Local energies for the spin-1/2 XXZ model on a graph of six sites and eleven bonds

The bonds ⟨ij⟩ are 1–2, 1–3, 1–4, 1–5, 2–4, 2–6, 3–4, 3–5, 3–6, 4–5, 5–6. H = Σ J [Δ SᵢᶻSⱼᶻ − SᵢˣSⱼˣ − SᵢʸSⱼʸ], in the sector whose total Sᶻ is N below its maximum. Enclose the lowest eigenvalue E₀ for
  (a) N = 2; J = 4; Δ = 3
  (b) N = 2; J = 4; Δ = −2

Bounds are rounded outwards (lower ones down, upper ones up). Percentages come from the rounded numbers as printed.

(a) No off-diagonal element is positive, so by Perron–Frobenius some ground state is nonnegative and has every symmetry. Up to the site permutations (1 3 4 5)(2 6) and (1 4), the amplitudes (with their weights) are ψ₁ on ↓↓↑↑↑↑ (4), ψ₂ on ↓↑↓↑↑↑ (4), ψ₃ on ↓↑↑↓↑↑ (2), ψ₄ on ↓↑↑↑↑↓ (4), ψ₅ on ↑↓↑↑↑↓ (1). The weight w counts the configurations that share an amplitude. H is symmetric for the squared norm Σ wψ², and ⟨H⟩ = Σ wψ(Hψ)/Σ wψ². On the amplitudes, H acts as
  (Hψ)₁ = ψ₁ − 2ψ₃ − 6ψ₄
  (Hψ)₂ = −7ψ₂ − 4ψ₃ − 4ψ₄
  (Hψ)₃ = −4ψ₁ − 8ψ₂ − 3ψ₃
  (Hψ)₄ = −6ψ₁ − 4ψ₂ − 11ψ₄ − 2ψ₅
  (Hψ)₅ = −8ψ₄ + 9ψ₅
The row sums are −7, −15, −15, −23, 1, so E₀ ≥ −23 (Gershgorin).

For any positive ψ, the lowest level is a weighted average of the entry-by-entry ratios Hψ/ψ, as the overlap of ψ with that nonnegative ground state shows. So the least ratio is a lower bound (Barta), while ⟨H⟩ is an upper bound. ψ = (3, 4, 4, 6, 2) gives Hψ = (−41, −68, −56, −104, −30), with ratios of about −13.67, −17, −14, −17.33, −15. The least gives E₀ ≥ −52/3 ≥ −17.3334, and ⟨H⟩ = (−492 − 1088 − 448 − 2496 − 60)/(36 + 64 + 32 + 144 + 4) = −573/35 ≤ −16.3714.

ψ = (8, 12, 10, 19, 6) gives Hψ = (−126, −200, −158, −317, −98), with ratios of about −15.75, −16.67, −15.8, −16.68, −16.33. The least gives E₀ ≥ −317/19 ≥ −16.6843, and ⟨H⟩ = (−4032 − 9600 − 3160 − 24092 − 588)/(256 + 576 + 200 + 1444 + 36) = −2592/157 ≤ −16.5095.

ψ = (35, 55, 43, 88, 28) gives Hψ = (−579, −909, −709, −1454, −452), with ratios of about −16.54, −16.53, −16.49, −16.52, −16.14. The least gives E₀ ≥ −579/35 ≥ −16.5429, and ⟨H⟩ = (−81060 − 199980 − 60974 − 511808 − 12656)/(4900 + 12100 + 3698 + 30976 + 784) ≤ −16.5175.

Hence −16.5429 ≤ E₀ ≤ −16.5175, a gap of 0.34% of the trial energy's depth below the best unsymmetrized configuration (at −9). Numerically (uncertified) E₀ ≈ −16.5176, so the lower bound has over 99% of the slack.

(b) Now
  (Hψ)₁ = −4ψ₁ − 2ψ₃ − 6ψ₄
  (Hψ)₂ = −2ψ₂ − 4ψ₃ − 4ψ₄
  (Hψ)₃ = −4ψ₁ − 8ψ₂ + 2ψ₃
  (Hψ)₄ = −6ψ₁ − 4ψ₂ + 4ψ₄ − 2ψ₅
  (Hψ)₅ = −8ψ₄ − 6ψ₅
The row sums are −12, −10, −10, −8, −14, so E₀ ≥ −14.

ψ = (4, 3, 3, 3, 5) gives Hψ = (−40, −30, −34, −34, −54), with ratios of about −10, −10, −11.33, −11.33, −10.8. The least gives E₀ ≥ −34/3 ≥ −11.3334, and ⟨H⟩ = (−640 − 360 − 204 − 408 − 270)/(64 + 36 + 18 + 36 + 25) = −1882/179 ≤ −10.5139.

ψ = (13, 11, 11, 11, 19) gives Hψ = (−140, −110, −118, −116, −202), with ratios of about −10.77, −10, −10.73, −10.55, −10.63. The least gives E₀ ≥ −140/13 ≥ −10.7693, and ⟨H⟩ = (−7280 − 4840 − 2596 − 5104 − 3838)/(676 + 484 + 242 + 484 + 361) = −7886/749 ≤ −10.5287.

ψ = (39, 30, 32, 32, 56) gives Hψ = (−412, −316, −332, −338, −592), with ratios of about −10.56, −10.53, −10.375, −10.56, −10.57. The least gives E₀ ≥ −74/7 ≥ −10.5715, and ⟨H⟩ = (−64272 − 37920 − 21248 − 43264 − 33152)/(6084 + 3600 + 2048 + 4096 + 3136) ≤ −10.5387.

Hence −10.5715 ≤ E₀ ≤ −10.5387, a gap of 0.72% of the trial energy's depth below the best unsymmetrized configuration (at −6). Numerically E₀ ≈ −10.5391, so the lower bound has 99% of the slack.